Eleven impenetrable particles of unequal masses

Point particles of masses 2, 2, 2, 2, 3, 2, 2, 4, 2, 4 and 4 keep that order in a hard box of length 1. H = −Σ(1/mᵢ)∂ᵢ², and ψ vanishes at every contact, so this is a billiard in an 11-simplex. Bound its ground energy E, in units of π².

Bounds are rounded outwards (lower ones down, upper ones up). Percentages come from the printed bounds.

Equal masses m are free fermions with E = 506/m, and adding mass lowers E, so 253/2 ≤ E ≤ 253.

Let s₀, …, s₁₁ be the gaps. Their product φ is positive, and its local energy Hφ/φ, whose minimum is a lower bound (Barta), is 1/(s₀s₁) + 1/(s₁s₂) + 1/(s₂s₃) + 1/(s₃s₄) + 2/(3s₄s₅) + 1/(s₅s₆) + 1/(s₆s₇) + 1/(2s₇s₈) + 1/(s₈s₉) + 1/(2s₉s₁₀) + 1/(2s₁₀s₁₁). Apply AM–GM with the weights (8, 6, 6, 6, 5, 6, 7, 4, 7, 4, 6)/65. The resulting monomial is least at s = (8, 14, 12, 12, 11, 11, 13, 11, 11, 11, 10, 6)/130, so π²E ≥ 8×65³/(6⁶·8⁸·10¹⁰·11⁵⁵·12⁴⁸·13¹³·14²⁸·15⁵·16¹⁶·24⁶)^(1/65), or E ≥ 126.4.

Dropping the kinetic energy of every (k + 1)-th particle turns it into a wall that may stand anywhere. A block between walls costs e/length², and by Hölder the blocks together cost at least (Σ∛e)³. Unequal blocks are triangles and tetrahedra, certified by finite elements. Their e and all cube roots are rounded down.

k | frozen particles | blocks' masses and e | cost
1 | 1, 3, 5, 7, 9, 11 | (2) 1/2; (2) 1/2; (2) 1/2; (4) 1/4; (4) 1/4 | (0.793 + 0.793 + 0.793 + 0.629 + 0.629)³ ≥ 48.10
1 | 2, 4, 6, 8, 10 | (2) 1/2; (2) 1/2; (3) 1/3; (2) 1/2; (2) 1/2; (4) 1/4 | (0.793 + 0.793 + 0.693 + 0.793 + 0.793 + 0.629)³ ≥ 90.76
2 | 1, 4, 7, 10 | (2, 2) 5/2; (3, 2) 2.062; (4, 2) 1.821; (4) 1/4 | (1.357 + 1.272 + 1.221 + 0.629)³ ≥ 89.85
2 | 2, 5, 8, 11 | (2) 1/2; (2, 2) 5/2; (2, 2) 5/2; (2, 4) 1.821 | (0.793 + 1.357 + 1.357 + 1.221)³ ≥ 105.6
2 | 3, 6, 9 | (2, 2) 5/2; (2, 3) 2.062; (2, 4) 1.821; (4, 4) 5/4 | (1.357 + 1.272 + 1.221 + 1.077)³ ≥ 119.6
3 | 1, 5, 9 | (2, 2, 2) 7; (2, 2, 4) 5.629; (4, 4) 5/4 | (1.912 + 1.778 + 1.077)³ ≥ 108.3
3 | 2, 6, 10 | (2) 1/2; (2, 2, 3) 6.125; (2, 4, 2) 5.861; (4) 1/4 | (0.793 + 1.829 + 1.802 + 0.629)³ ≥ 129.0
3 | 3, 7, 11 | (2, 2) 5/2; (2, 3, 2) 6.265; (4, 2, 4) 4.446 | (1.357 + 1.843 + 1.644)³ ≥ 113.6
3 | 4, 8 | (2, 2, 2) 7; (3, 2, 2) 6.125; (2, 4, 4) 4.581 | (1.912 + 1.829 + 1.660)³ ≥ 157.5

Each particle moves in k of its k + 1 rows, so E ≥ 48.10 + 90.76 ≥ 138.8, E ≥ (89.85 + 105.6 + 119.6)/2 ≥ 157.5 and E ≥ (108.3 + 129.0 + 113.6 + 157.5)/3 ≥ 169.4. From above, try Πsᵃ, with a power a for each gap.

gap | adjacent Σ1/m | a | Σ(1/m)/(2a − 1) | mean s
s₀ | 1/2 | 5/4 | 1/3 | 3.5/46 = 0.076
s₁ | 1/2 + 1/2 = 1 | 3/2 | 1/2 | 4/46 = 0.087
s₂ | 1/2 + 1/2 = 1 | 3/2 | 1/2 | 4/46 = 0.087
s₃ | 1/2 + 1/2 = 1 | 3/2 | 1/2 | 4/46 = 0.087
s₄ | 1/2 + 1/3 = 5/6 | 3/2 | 5/12 | 4/46 = 0.087
s₅ | 1/3 + 1/2 = 5/6 | 3/2 | 5/12 | 4/46 = 0.087
s₆ | 1/2 + 1/2 = 1 | 3/2 | 1/2 | 4/46 = 0.087
s₇ | 1/2 + 1/4 = 3/4 | 3/2 | 3/8 | 4/46 = 0.087
s₈ | 1/4 + 1/2 = 3/4 | 3/2 | 3/8 | 4/46 = 0.087
s₉ | 1/2 + 1/4 = 3/4 | 3/2 | 3/8 | 4/46 = 0.087
s₁₀ | 1/4 + 1/4 = 1/2 | 5/4 | 1/3 | 3.5/46 = 0.076
s₁₁ | 1/4 | 1 | 1/4 | 3/46 = 0.065

With Σ(2a + 1) = 46 and the fourth column's sum, Dirichlet's integral gives π²E ≤ 45×44×(39/8)/4. A polynomial factor improves on it:

degree | terms | E ≤ | excess over 169.4 | time
0 | 1 | 244.6 | 44% | 6 ms
1 | 12 | 242.2 | 43% | 6 ms
2 | 78 | 225.0 | 33% | 10 ms
3 | 364 | 220.2 | 30% | 0.2 s

So 169.4 ≤ E ≤ 220.2, where the lower bound is that of k = 3. The last trial state has the mean gaps (0.073, 0.092, 0.093, 0.093, 0.088, 0.087, 0.092, 0.084, 0.083, 0.083, 0.073, 0.059).